The third gap of the optical superlattice 8 cos 4x − 12 cos 6x

An atom on the infinite line has H = −d²/dx² + V with V = 8 cos 4x − 12 cos 6x, of period π, in recoil units. Bound the gap between bands 3 and 4.

Bounds are rounded outwards (lower ones down, upper ones up). Percentages, and bounds on the gap for this V, come from the printed numbers.

V is even, so by Floquet theory gap n lies between the levels aₙ and bₙ that grow out of cos nx and sin nx. Here they are a₃ and b₃, of antiperiod π. Subdividing the period proves V ≥ v = −16.8, against −20 from the amplitudes alone.

a₃ is the second level among cos x, cos 3x, cos 5x, …, where
V cos x = 4 cos 3x − 2 cos 5x − 6 cos 7x
V cos 3x = 4 cos x − 6 cos 3x + 4 cos 7x − 6 cos 9x
V cos 5x = −2 cos x + 4 cos 9x − 6 cos 11x
V cos 7x = −6 cos x + 4 cos 3x + 4 cos 11x − 6 cos 13x
Twice the mean of f(H − E)g, for f and g up to cos 7x, is the matrix

  [1 − E, 4, −2, −6]
  [4, 3 − E, 0, 4]
  [−2, 0, 25 − E, 0]
  [−6, 4, 0, 49 − E]

At E = 6.05 its pivots in Gaussian elimination (exact in sign) are −5.05, 0.118, −1.47 and 85.7. As two are negative, min–max gives a₃ < 6.05. On the omitted waves H − E ≥ q² + v − E, where q ≥ 9 is the wave number. So the Schur complement is at least the matrix minus Σ uuᵀ/(q² + v − E), with u each wave's column of couplings. For the lower bound take E = 5.69:

omitted | u | denominator
cos 9x | (0, −6, 4, 0) | 81 − 16.8 − 5.69 = 58.51
cos 11x | (0, 0, −6, 4) | 121 − 16.8 − 5.69 = 98.51
cos 13x | (0, 0, 0, −6) | 169 − 16.8 − 5.69 = 146.51

The entries that change are
(2, 2): −2.69 − 36/58.51 ≈ −3.30528
(2, 3): 0 + 24/58.51 ≈ 0.41019
(3, 3): 19.31 − 16/58.51 − 36/98.51 ≈ 18.67110
(3, 4): 0 + 24/98.51 ≈ 0.24363
(4, 4): 43.31 − 16/98.51 − 36/146.51 ≈ 42.90186

The pivots become −4.69, 0.106, 3.72 and 7.37. As only one is negative, a₃ ≥ 5.69.

b₃ is the second level among sin x, sin 3x, sin 5x, …, where
V sin x = −4 sin 3x + 10 sin 5x − 6 sin 7x
V sin 3x = −4 sin x + 6 sin 3x + 4 sin 7x − 6 sin 9x
V sin 5x = 10 sin x + 4 sin 9x − 6 sin 11x
V sin 7x = −6 sin x + 4 sin 3x + 4 sin 11x − 6 sin 13x
Up to sin 7x the matrix is

  [1 − E, −4, 10, −6]
  [−4, 15 − E, 0, 4]
  [10, 0, 25 − E, 0]
  [−6, 4, 0, 49 − E]

At E = 14.97 its pivots are −14.0, 1.18, 10.2 and −0.302. As two are negative, b₃ < 14.97. For the lower bound take E = 14.36:

omitted | u | denominator
sin 9x | (0, −6, 4, 0) | 81 − 16.8 − 14.36 = 49.84
sin 11x | (0, 0, −6, 4) | 121 − 16.8 − 14.36 = 89.84
sin 13x | (0, 0, 0, −6) | 169 − 16.8 − 14.36 = 137.84

The entries that change are
(2, 2): 0.64 − 36/49.84 ≈ −0.0823
(2, 3): 0 + 24/49.84 ≈ 0.4815
(3, 3): 10.64 − 16/49.84 − 36/89.84 ≈ 9.9183
(3, 4): 0 + 24/89.84 ≈ 0.2671
(4, 4): 34.64 − 16/89.84 − 36/137.84 ≈ 34.2007

The pivots become −13.4, 1.12, 11.7 and 0.125. As only one is negative, b₃ ≥ 14.36.

So 8.31 ≤ b₃ − a₃ ≤ 9.28. With other numbers of waves in each sector:

waves | a₃ | b₃ | uncertainty/gap | time
2 | [5.24, 6.13] | [8.1, 16.1] | 102% | 2 ms
3 | [5.68, 6.05] | [13.8, 15.7] | 26% | 2 ms
4 | [5.69, 6.05] | [14.36, 14.97] | 11% | 2 ms
5 | [5.7674, 5.7690] | [14.503, 14.531] | 0.34% | 2 ms
6 | [5.76755, 5.76834] | [14.505, 14.517] | 0.15% | 2 ms
7 | [5.76757, 5.76818] | [14.5069, 14.5081] | 0.021% | 2 ms
8 | [5.7676166, 5.7676185] | [14.507064, 14.507112] | 0.00057% | 2 ms

The gap therefore lies in [8.7394455, 8.7394954]. Against b₃ ≈ 14.507, the upper bound from four waves, 14.965, is 0.458 too high and the lower one, 14.362, is 0.145 too low. Using the smallest denominator throughout would leave it 0.167 too low. Aronszajn's projection of V − v on the same waves leaves it 0.112 too low.

Perturbatively, a₃ − b₃ is about twice the amplitude for scattering from wave number −3 to 3. Keeping only forward steps:
−3 → 3: −6
Twice that is about −12.0, which is 1.37 times the true value.

Changing one amplitude:

amplitude of cos 6x | a₃ − b₃
12 | [8.73, 8.74]
0 | 0, as the period shortens
−6 | [−4.34, −4.33]
−12 | [−8.74, −8.73]
−24 | [−18.1, −18.0]
−36 | [−27.5, −27.4]